A ladder of bounds on the lowest ¹Σ⁺, ³Σ⁺ and ³Π levels of LiHe₃⁷⁺ (line with spacings R, 2R/3 and R, R = 1 bohr)

Two electrons move in the continuum around fixed nuclei: He(1), Li, He(2) and He(3) lie on a line in that order, with spacings R, 2R/3 and R, where R = 1. In atomic units Ĥ = h₁ + h₂ + 1/r₁₂, with h = −∇²/2 − 2/r_He(1) − 3/r_Li − 2/r_He(2) − 2/r_He(3). Energies omit the nuclear repulsion, 6/0.6667 + 4/1 + 6/1 + 4/1.6667 + 6/1.6667 + 4/2.6667 ≈ 26.50. The point group is C∞v, of whose rotations about the z axis only multiples of 45° are used to sort the states. In each of the sectors ¹Σ⁺ (totally symmetric), ³Σ⁺ and ³Π (transforming like x), the levels are E₀ ≤ E₁ ≤ …, with each multiplet counted once. Enclose E₀.

Bounds are rounded outwards (lower ones and ρ down, upper ones up). Percentage gaps come from the printed numbers.

The simplest bound unites the centres. With the hydrogen-like g_A = −∇²/2 − 9/r_A, h = (2/9)g_He(1) + (1/3)g_Li + (2/9)g_He(2) + (2/9)g_He(3), so dropping the repulsion and filling each g's shells gives at least −81 for singlets (1s²) and −50.625 for triplets (1s 2s). The states of h below −2.87 are counted by the eigenvalues above 1 of its Birman–Schwinger kernel. Expanding that in 1540 Sturmians, with a bound on the rest, shows that eigenvalue number 16 is at most 0.956, so there are only 15: 7×σ + 3×π + δ. Gaussian orbitals |i⟩ approximate those, and 3×π + 4×σ + δ more, marked °, allow for correlation. Bounds on their residuals prove h ≥ Σ eᵢ|i⟩⟨i| − 2.87(1 − P), where P projects on all 27. These are the main ones used below, with their radius about the centre of charge, their mean inverse distance from each kind of centre (which shows where they sit) and their e:

orbital | √⟨r²⟩ | ⟨1/r_He(1)⟩ | ⟨1/r_Li⟩ | ⟨1/r_He(2)⟩ | ⟨1/r_He(3)⟩ | e
1σ | 0.569 | 0.91 | 2.94 | 1.86 | 0.68 | −10.867
2σ | 1.01 | 1.00 | 1.33 | 1.73 | 1.13 | −7.653
3σ | 1.38 | 1.58 | 1.06 | 0.87 | 1.12 | −6.277
1π | 1.10 | 0.72 | 1.16 | 1.07 | 0.64 | −5.425
4σ | 1.4 | 0.87 | 1.20 | 1.28 | 1.43 | −4.943
5σ | 1.5 | 0.75 | 0.85 | 0.91 | 0.56 | −4.219
2π | 1.6 | 0.70 | 0.76 | 0.79 | 0.71 | −3.929
3π | 2.1 | 0.55 | 0.68 | 0.65 | 0.51 | −3.081
4π° | 1.4 | 0.93 | 0.87 | 0.84 | 0.80 | −2.475

¹Σ⁺ has 11·12/2 (σ⊗σ) + 6·7/2 (π⊗π) + 2·3/2 (δ⊗δ) = 90 configurations. ³Σ⁺ has 11·10/2 (σ⊗σ) + 6·5/2 (π⊗π) + 2·1/2 (δ⊗δ) = 71 configurations. ³Π has 11·6 (σ⊗π) + 6·2 (π⊗δ) = 78 configurations. Without repulsion a configuration has its bare energy, the sum of its e. A state with an electron outside P is only known to lie above −10.867 − 2.87 = −13.737, a ceiling on every bound from these orbitals. Bazley's projection restores part of the repulsion: by Cauchy–Schwarz, 1/r₁₂ is at least the operator that is (Q r₁₂ Q)⁻¹ on a set Q of configurations and 0 elsewhere, so that replacement lowers every level.

Alone in Q, a configuration is lifted by 1/⟨r₁₂⟩, which is less than its true ⟨1/r₁₂⟩, while the others stay at their bare energies. The lowest few are:

sector | configuration | bare | ⟨r₁₂⟩ | bare + 1/⟨r₁₂⟩ | ⟨1/r₁₂⟩
¹Σ⁺ | (1σ)² | −10.867 − 10.867 = −21.734 | 0.6997 | −20.30 | 1.92
¹Σ⁺ | 1σ 2σ | −10.867 − 7.653 = −18.520 | 0.9533 | −17.47 | 1.44
¹Σ⁺ | 1σ 3σ | −10.867 − 6.277 = −17.144 | 1.345 | −16.40 | 1.02
¹Σ⁺ | 1σ 4σ | −10.867 − 4.943 = −15.810 | 1.425 | −15.11 | 1.11
³Σ⁺ | 1σ 2σ | −10.867 − 7.653 = −18.520 | 1.203 | −17.69 | 0.974
³Σ⁺ | 1σ 3σ | −10.867 − 6.277 = −17.144 | 1.391 | −16.43 | 0.822
³Σ⁺ | 1σ 4σ | −10.867 − 4.943 = −15.810 | 1.471 | −15.13 | 0.843
³Σ⁺ | 1σ 5σ | −10.867 − 4.219 = −15.086 | 1.500 | −14.42 | 0.773
³Π | 1σ 1π | −10.867 − 5.425 = −16.292 | 1.197 | −15.46 | 0.981
³Π | 1σ 2π | −10.867 − 3.929 = −14.796 | 1.574 | −14.16 | 0.738
³Π | 1σ 3π | −10.867 − 3.081 = −13.948 | 2.043 | −13.46 | 0.614
³Π | 1σ 4π° | −10.867 − 2.475 = −13.342 | 1.412 | −12.63 | 0.822

With Q made of all configurations of the lowest orbitals (10 s in all), each sector's first two levels are bounded as follows:

orbitals | size of Q in ¹Σ⁺ | E₀ ≥ | E₁ ≥ | size of Q in ³Σ⁺ | E₀ ≥ | E₁ ≥ | size of Q in ³Π | E₀ ≥ | E₁ ≥
1 | 1 | −20.305 | −18.520 | 0 | −18.520 | −17.144 | 0 | −16.292 | −14.796
2 | 3 | −20.279 | −17.461 | 1 | −17.690 | −17.144 | 0 | −16.292 | −14.796
3 | 6 | −20.240 | −17.450 | 3 | −17.662 | −16.422 | 0 | −16.292 | −14.796
5 | 7 | −20.228 | −17.450 | 3 | −17.662 | −16.422 | 3 | −15.451 | −14.796
7 | 16 | −20.188 | −17.367 | 10 | −17.629 | −16.401 | 5 | −15.444 | −14.796
15 | 35 | −20.172 | −17.358 | 24 | −17.622 | −16.385 | 24 | −15.408 | −14.151
21 | 61 | −20.129 | −17.311 | 46 | −17.614 | −16.379 | 50 | −15.397 | −14.107
27 | 90 | −20.069 | −17.289 | 71 | −17.596 | −16.360 | 78 | −15.363 | −14.104

For a normalized ψ of K symmetrized correlated Gaussians, λ = ⟨Ĥ⟩ is an upper bound and r = (Ĥ − λ)ψ is the residual. If λ < ρ ≤ E₁, then (Ĥ − E₀)(Ĥ − ρ) ≥ 0, which gives Temple's E₀ ≥ λ − ‖r‖²/(ρ − λ). Even with half its kinetic energy, h is certified to stay above −16.7. So with T the electrons' kinetic energy and any s > 0, Ĥ + c ≥ (T + s)/2 for c = 33.4 + s/2. Dividing the product by Ĥ + c discounts the residual's short wavelengths, and gives the weighted bound E₀ ≥ λ − μ(ρ + c)/(ρ − λ) for a certified μ ≥ 2⟨r|(T + s)⁻¹|r⟩. Both norms are rounded up far enough to cover the rounding of λ.

¹Σ⁺ has ρ = −17.289, s = 5 and c = 35.9:

K | λ | ‖r‖² | μ | Temple's bound | weighted bound | seconds
4 | −19.724 | 32.5 | 0.341 | −33.1 | −22.331 | 0.07
8 | −19.864 | 26.1 | 0.157 | −30.0 | −20.999 | 0.2
16 | −19.919 | 15.6 | 0.0485 | −25.86 | −20.263 | 0.3
32 | −19.9369 | 7.57 | 0.0110 | −22.80 | −20.0143 | 0.7
64 | −19.9406 | 3.97 | 0.00180 | −21.44 | −19.9533 | 1.9
128 | −19.94131 | 1.73 | 0.000187 | −20.594 | −19.94263 | 7.1
256 | −19.941376 | 0.728 | 1.69×10⁻⁵ | −20.216 | −19.941495 | 31

In the last row ρ − λ = 2.652376, so the weighted bound subtracts 1.69×10⁻⁵·18.611/2.652376 ≤ 0.000119.

³Σ⁺ has ρ = −16.36, s = 5 and c = 35.9:

K | λ | ‖r‖² | μ | Temple's bound | weighted bound | seconds
4 | −17.165 | 32.6 | 0.634 | −57.7 | −32.555 | 0.06
8 | −17.388 | 29.0 | 0.366 | −45.6 | −24.345 | 0.1
16 | −17.527 | 19.4 | 0.109 | −34.2 | −19.353 | 0.3
32 | −17.568 | 9.63 | 0.0235 | −25.54 | −17.949 | 0.6
64 | −17.5767 | 4.55 | 0.00402 | −21.32 | −17.6413 | 1.7
128 | −17.57810 | 1.94 | 0.000445 | −19.18 | −17.58524 | 5.9
256 | −17.578252 | 0.751 | 4.79×10⁻⁵ | −18.195 | −17.579021 | 23

In the last row ρ − λ = 1.218252, so the weighted bound subtracts 4.79×10⁻⁵·19.54/1.218252 ≤ 0.000769.

³Π has ρ = −14.104, s = 10 and c = 38.4 (its Gaussians also reach ³Φ, which Bazley's bound puts above −13.737):

K | λ | ‖r‖² | μ | Temple's bound | weighted bound | seconds
4 | −15.163 | 19.3 | 0.216 | −33.4 | −20.119 | 0.09
8 | −15.286 | 13.2 | 0.0869 | −26.5 | −17.073 | 0.2
16 | −15.329 | 9.06 | 0.0284 | −22.73 | −15.893 | 0.5
32 | −15.342 | 4.96 | 0.00767 | −19.35 | −15.493 | 1.2
64 | −15.3454 | 2.65 | 0.00141 | −17.49 | −15.3730 | 3.5
128 | −15.34592 | 1.11 | 0.000305 | −16.240 | −15.35189 | 11
256 | −15.34602 | 0.722 | 6.03×10⁻⁵ | −15.928 | −15.34720 | 41

In the last row ρ − λ = 1.24202, so the weighted bound subtracts 6.03×10⁻⁵·24.296/1.24202 ≤ 0.00118.

Here are the lower bounds together. In brackets is each one's gap to the best upper bound, relative to the ionization energy (the ion's ground energy, from a separate trial function, less this level's upper bound: −10.865 + 19.941 = 9.076 for ¹Σ⁺, −10.865 + 17.578 = 6.713 for ³Σ⁺, −10.865 + 15.346 = 4.481 for ³Π).

method | ¹Σ⁺ | ³Σ⁺ | ³Π
united centres | −81 (673%) | −50.625 (492%) | −50.625 (787%)
bare | −21.734 (20%) | −18.520 (14%) | −16.292 (21%)
Bazley, one configuration | −20.305 (4.0%) | −17.690 (1.7%) | −15.457 (2.5%)
Bazley, 27 orbitals | −20.069 (1.4%) | −17.596 (0.26%) | −15.363 (0.38%)
Temple | −20.216 (3.0%) | −18.195 (9.2%) | −15.928 (13%)
weighted | −19.941495 (0.0013%) | −17.579021 (0.011%) | −15.34720 (0.026%)
E₀ ∈ | [−19.941495, −19.941376] | [−17.579021, −17.578252] | [−15.34720, −15.34602]

³Σ⁺ − ¹Σ⁺ is in [2.362355, 2.363243], and the first row whose bound on ³Σ⁺ proves that order is "bare". ³Π − ¹Σ⁺ is in [4.594176, 4.595475], and the first row whose bound on ³Π proves that order is "bare". Adding 26.5 for the centres puts ¹Σ⁺ above 6.558, at least 13.780 above separated ground-state Li⁺ + He²⁺ + He²⁺ + He²⁺ (at most −(3 − 5/16)² ≤ −7.222, by a screened 1s² trial function). Adding 26.5 for the centres puts ³Σ⁺ above 8.920, at least 15.420 above separated ground-state Li²⁺ + He⁺ + He²⁺ + He²⁺ (−9/2 − 2 = −6.5). The lowest triplet is ³Σ⁺, as the same methods give ³Π ≥ −15.34720 and at least −13.737 in every other sector. The last trial functions have these means, which are not bounds (Σ runs over the electrons, and equivalent centres are averaged):

state | kinetic energy | r₁₂ | 1/r₁₂ | Σ1/r_He(1) | Σ1/r_Li | Σ1/r_He(2) | Σ1/r_He(3)
¹Σ⁺ | 8.502 | 0.792 | 1.666 | 1.826 | 5.419 | 3.704 | 1.398
³Σ⁺ | 8.355 | 1.29 | 0.905 | 1.906 | 4.112 | 3.438 | 1.906
³Π | 7.186 | 1.29 | 0.906 | 1.611 | 3.955 | 2.858 | 1.318